Rabi model: which of two sectors lies lower

A doublet (σz = ±1, σ₊ = σ₋† = |↑⟩⟨↓|) couples to an untruncated oscillator a. In units of a's quantum,
H = a†a + 1.5σz + 0.8(a + a†)(σ₊ + σ₋).
E₁ is the lowest energy among the states that H connects to |0,↓⟩ (no quanta), and E₂ the same for |0,↑⟩. Enclose E₂ − E₁.

Bounds are rounded outwards (lower ones down, upper ones up), and pivots are rounded down. Gaps come from the printed numbers.

First sector. aσ₊ annihilates |0,↓⟩, and a†σ₊ and a†σ₋ alternately generate |0,↓⟩, |1,↑⟩, |2,↓⟩, |3,↑⟩, |4,↓⟩, …. In this chain d(n) = ⟨n|H|n⟩ and β(n) = ⟨n−1|H|n⟩², counting sites from 0.
|2j,↓⟩: d(2j) = 2j − 1.5, β(2j) = 0.64(2j).
|2j+1,↑⟩: d(2j+1) = (2j+1) + 1.5 = 2j + 2.5, β(2j+1) = 0.64(2j+1).
Thus d = −1.5, 2.5, 0.5, 4.5, 2.5, 6.5, 4.5, 8.5, … and β = 0, 0.64, 1.28, 1.92, 2.56, 3.2, 3.84, 4.48, ….

Second sector. aσ₋ annihilates |0,↑⟩, and a†σ₋ and a†σ₊ alternately generate |0,↑⟩, |1,↓⟩, |2,↑⟩, |3,↓⟩, |4,↑⟩, ….
|2j,↑⟩: d(2j) = 2j + 1.5, β(2j) = 0.64(2j).
|2j+1,↓⟩: d(2j+1) = (2j+1) − 1.5 = 2j − 0.5, β(2j+1) = 0.64(2j+1).
Thus d = 1.5, −0.5, 3.5, 1.5, 5.5, 3.5, 7.5, 5.5, … and β = 0, 0.64, 1.28, 1.92, 2.56, 3.2, 3.84, 4.48, ….

In the first sector, ψ = (50, −11, 7, −2) has Σψ² = 2674 and Σdψ² = −3750 + 302.5 + 24.5 + 18 = −3405, and the links subtract 2(550√0.64 + 77√1.28 + 14√1.92) ≥ 1093, so ⟨H⟩ ≤ (−3405 − 1093)/2674 ≤ −1.682. For any weight q > 0, a link can lower the energy by at most qψ(n)² + (β/q)ψ(n−1)², by a completed square. So H ≥ diag R, with R(n) = d(n) − q(n) − β(n+1)/q(n+1) and q(0) = 0. In the second sector, q(2j) = 0.8(2j) and q(2j+1) = 0.5(2j+1) give
R(2j) = 2j + 1.5 − 0.8(2j) − 1.28 = 0.4j + 0.22,
R(2j+1) = 2j − 0.5 − 0.5(2j+1) − 0.8 = j − 1.8.
Beyond site 4, R(n) ≥ R(5) = 0.2 ≥ x = −1.095, so there the pivots of H − x, eliminated inwards by p(n) = d(n) − x − β(n+1)/p(n+1), are at least q(n). From q(5) = 2.5, rounding down:
p(4): 6.595 − 3.2/2.5 → 5.315
p(3): 2.595 − 2.56/5.315 → 2.113
p(2): 4.595 − 1.92/2.113 → 3.686
p(1): 0.595 − 1.28/3.686 → 0.247
p(0): 2.595 − 0.64/0.247 → 0.003
All are positive, so E₂ ≥ −1.095 > −1.682 ≥ E₁.

Conversely, for E₂, ψ = (6, −20, 6, −4, 1) has Σψ² = 489 and Σdψ² = 54 − 200 + 126 + 24 + 5.5 = 9.5, and the links subtract 2(120√0.64 + 120√1.28 + 24√1.92 + 4√2.56) ≥ 542.83, so ⟨H⟩ ≤ (9.5 − 542.83)/489 ≤ −1.09. For E₁, q(2j) = 0.8(2j) and q(2j+1) = 0.8(2j+1) give
R(2j) = 2j − 1.5 − 0.8(2j) − 0.8 = 0.4j − 2.3,
R(2j+1) = 2j + 2.5 − 0.8(2j+1) − 0.8 = 0.4j + 0.9.
Beyond site 3, R(n) ≥ R(4) = −1.5 ≥ x = −1.685, and from q(4) = 3.2:
p(3): 6.185 − 2.56/3.2 → 5.385
p(2): 2.185 − 1.92/5.385 → 1.828
p(1): 4.185 − 1.28/1.828 → 3.484
p(0): 0.185 − 0.64/3.484 → 0.001
Hence 0.587 ≤ E₂ − E₁ ≤ −1.09 + 1.685 = 0.595.

With more digits, and the two gaps' sum relative to the splitting of about 0.591:
last site kept | E₁ | E₂ | both gaps/splitting | decided | time
1 | [−1.90, −1.65] | [−1.52, −0.78] | 1.7 | yes | 5 ms
2 | [−1.696, −1.678] | [−1.127, −1.034] | 0.19 | yes | 5 ms
3 | [−1.68375, −1.68289] | [−1.107, −1.081] | 0.045 | yes | 6 ms
4 | [−1.68369, −1.68351] | [−1.0941, −1.0911] | 0.0054 | yes | 4 ms
6 | [−1.6835965, −1.6835953] | [−1.092745, −1.092708] | 6.5e-5 | yes | 5 ms
So 0.590850 ≤ E₂ − E₁ ≤ 0.590889 from the last row, against 1 without the coupling. The last row's upper states have ⟨a†a⟩ ≈ 0.0908 and ⟨σz⟩ ≈ −0.900, against ⟨a†a⟩ ≈ 1.07 and ⟨σz⟩ ≈ −0.689 (uncertified).

With the couplings scaled by λ:
λ | E₂ − E₁
0.25 | [0.970, 0.971]
0.5 | [0.885, 0.886]
0.75 | [0.754, 0.755]
1 | [0.590, 0.591]
1.25 | [0.408, 0.409]
1.5 | [0.230, 0.231]
2 | [0.0303, 0.0304]